Testing second-order perturbation theory for a quadratic-plus-quartic potential in three dimensions

(a) A particle in three dimensions has H = −∇² + V with V = r⁴/5 + r²/3 (ħ²/2m = 1). E₀ is its lowest energy with angular momentum ℓ = 1. Let C be the energy through second order in P = r⁴/5 − 2r²/3. First order is too high and the second-order term is negative, which suggests E₀ ≥ C. Prove or refute this.
(b) As in (a), with V = r⁴/2 + r²/3 and P = r⁴/2 − 2r²/3.

Bounds are rounded outwards (lower ones down, upper ones up), and in the proof C is rounded towards E₀. Gaps and percentages come from the rounded numbers as printed.

(a) Writing ψ = rYf(r), with Y a spherical harmonic, makes f a radial function in 5 dimensions, with ∇²f = f″ + 4f′/r and weight r⁴.

Without P the state is φ = e^(−r²/2), at energy 5. Averaging over the normalized φ², ⟨rⁿ⁺²⟩/⟨rⁿ⟩ = (n + 5)/2, so ⟨r²⟩ = 5/2, ⟨r⁴⟩ = 35/4, ⟨r⁶⟩ = 315/8 and ⟨r⁸⟩ = 3465/16. Then the first order is ⟨r⁴/5 − 2r²/3⟩ = 7/4 − 5/3 = 1/12. The correction gφ solves −∇²g + 2rg′ = −r⁴/5 + 2r²/3 + 1/12, and matching powers gives g = −r⁴/40 − r²/120. The second order is
  ⟨g(P − 1/12)⟩ = ⟨−r⁸/200 + 3r⁶/200 + 11r⁴/1440 + r²/1440⟩ = −693/640 + 189/320 + 77/1152 + 1/576 = −61/144
so C = 5 + 1/12 − 61/144 = 671/144 < 4.6598.

For real W(r), integrating ‖f′ + Wf‖² by parts gives H = A†A + U, with A = d/dr + W and U = V + div W − W², where div W = W′ + 4W/r (it is enough to treat f that vanish near r = 0). As A†A ≥ 0, E₀ ≥ inf U, and a number lies under U if the difference can be written with no negative term. With W = br² + ar, U = (1/5 − b²)r⁴ − 2abr³ + (1/3 − a²)r² + 6br + 5a, and inf U is largest near a = 0.947 and b = 0.137. For W = 2r²/15 + 29r/30,
  div W = 4r/5 + 29/6 and W² = 4r⁴/225 + 58r³/225 + 841r²/900
  U = 41r⁴/225 − 58r³/225 − 541r²/900 + 4r/5 + 29/6
  U − 47/10 = r(r − 5/3)²(41r/225 + 236/675) + (157/2700)(r − 3/2)² + 79r/24300 + 1/400 ≥ 0
so E₀ ≥ 47/10 = 4.7. That exceeds C, so the claim is true here.

Upper bound. The mean energy of any trial state is at least E₀. The state f = e^(−ar²/2) has ⟨rⁿ⁺²⟩/⟨rⁿ⟩ = (n + 5)/(2a), and kinetic energy 5a/2. So ⟨H⟩ = 5a/2 + 7/(4a²) + 5/(6a), which has a minimum near a = 1.22, and a = 5/4 gives E₀ ≤ 25/8 + 28/25 + 2/3 = 2947/600 < 4.9117.

A more flexible state does better. Take f = (1 + 9r²/20)φ with φ = e^(−33r²/40), so that f′/φ = −297r³/400 − 3r/4. Averaging over the normalized φ², ⟨rⁿ⁺²⟩/⟨rⁿ⟩ = 10(n + 5)/33, so ⟨r²⟩ = 50/33, ⟨r⁴⟩ = 3500/1089, ⟨r⁶⟩ = 35000/3993 and ⟨r⁸⟩ = 350000/11979. Then
  norm = ⟨81r⁴/400 + 9r²/10 + 1⟩ = 315/484 + 15/11 + 1 = 1459/484
  kinetic = ⟨88209r⁶/160000 + 891r⁴/800 + 9r²/16⟩ = 1701/352 + 315/88 + 75/88 = 3261/352
  potential = ⟨81r⁸/2000 + 99r⁶/400 + r⁴/2 + r²/3⟩ = 1575/1331 + 525/242 + 1750/1089 + 50/99 = 130925/23958
and E₀ ≤ (3261/352 + 130925/23958)/(1459/484) < 4.8862.

So 4.7000 ≤ E₀ ≤ 4.8862, a gap of 3.8% of the height above the bottom of the well. Numerically (uncertified) E₀ ≈ 4.88284. On the same scale the lower bound misses it by 3.7%, and the upper bounds 4.9117 and 4.8862 by 0.59% and 0.069%. C ≈ 4.65972 lies below the numerical E₀ by 4.6% of that scale.

(b) Without P the state is φ = e^(−r²/2), at energy 5. Averaging over the normalized φ², ⟨rⁿ⁺²⟩/⟨rⁿ⟩ = (n + 5)/2, so ⟨r²⟩ = 5/2, ⟨r⁴⟩ = 35/4, ⟨r⁶⟩ = 315/8 and ⟨r⁸⟩ = 3465/16. Then the first order is ⟨r⁴/2 − 2r²/3⟩ = 35/8 − 5/3 = 65/24. The correction gφ solves −∇²g + 2rg′ = −r⁴/2 + 2r²/3 + 65/24, and matching powers gives g = −r⁴/16 − 13r²/48. The second order is
  ⟨g(P − 65/24)⟩ = ⟨−r⁸/32 − 3r⁶/32 + 403r⁴/1152 + 845r²/1152⟩ = −3465/512 − 945/256 + 14105/4608 + 4225/2304 = −3205/576
so C = 5 + 65/24 − 3205/576 = 1235/576 < 2.145.

With W = ar, U = r⁴/2 + (1/3 − a²)r² + 5a, and inf U is largest near a = 1.44. For W = 3r/2,
  div W = 15/2 and W² = 9r²/4
  U = r⁴/2 − 23r²/12 + 15/2
  U − 45/8 = r⁴/2 − 23r²/12 + 15/8 = (1/2)(r² − 23/12)² + 11/288 ≥ 0
so E₀ ≥ 45/8 = 5.625. That exceeds C, so the claim is true here.

Upper bound. The state f = e^(−ar²/2) has ⟨rⁿ⁺²⟩/⟨rⁿ⟩ = (n + 5)/(2a), and kinetic energy 5a/2. So ⟨H⟩ = 5a/2 + 35/(8a²) + 5/(6a), which has a minimum near a = 1.59, and a = 3/2 gives E₀ ≤ 15/4 + 35/18 + 5/9 = 25/4 = 6.25.

A more flexible state does better. Take f = (1 + 2r²/5)φ with φ = e^(−r²), so that f′/φ = −4r³/5 − 6r/5. Averaging over the normalized φ², ⟨rⁿ⁺²⟩/⟨rⁿ⟩ = (n + 5)/4, so ⟨r²⟩ = 5/4, ⟨r⁴⟩ = 35/16, ⟨r⁶⟩ = 315/64 and ⟨r⁸⟩ = 3465/256. Then
  norm = ⟨4r⁴/25 + 4r²/5 + 1⟩ = 7/20 + 1 + 1 = 47/20
  kinetic = ⟨16r⁶/25 + 48r⁴/25 + 36r²/25⟩ = 63/20 + 21/5 + 9/5 = 183/20
  potential = ⟨2r⁸/25 + 34r⁶/75 + 23r⁴/30 + r²/3⟩ = 693/640 + 357/160 + 161/96 + 5/12 = 3461/640
and E₀ ≤ (183/20 + 3461/640)/(47/20) = 9317/1504 < 6.195.

So 5.625 ≤ E₀ ≤ 6.195, a gap of 9.2% of the height above the bottom of the well. Numerically (uncertified) E₀ ≈ 6.1879. On the same scale the lower bound misses it by 9.1%, and the upper bounds 6.250 and 6.195 by 1.0% and 0.11%. C ≈ 2.1441 lies below the numerical E₀ by 65% of that scale.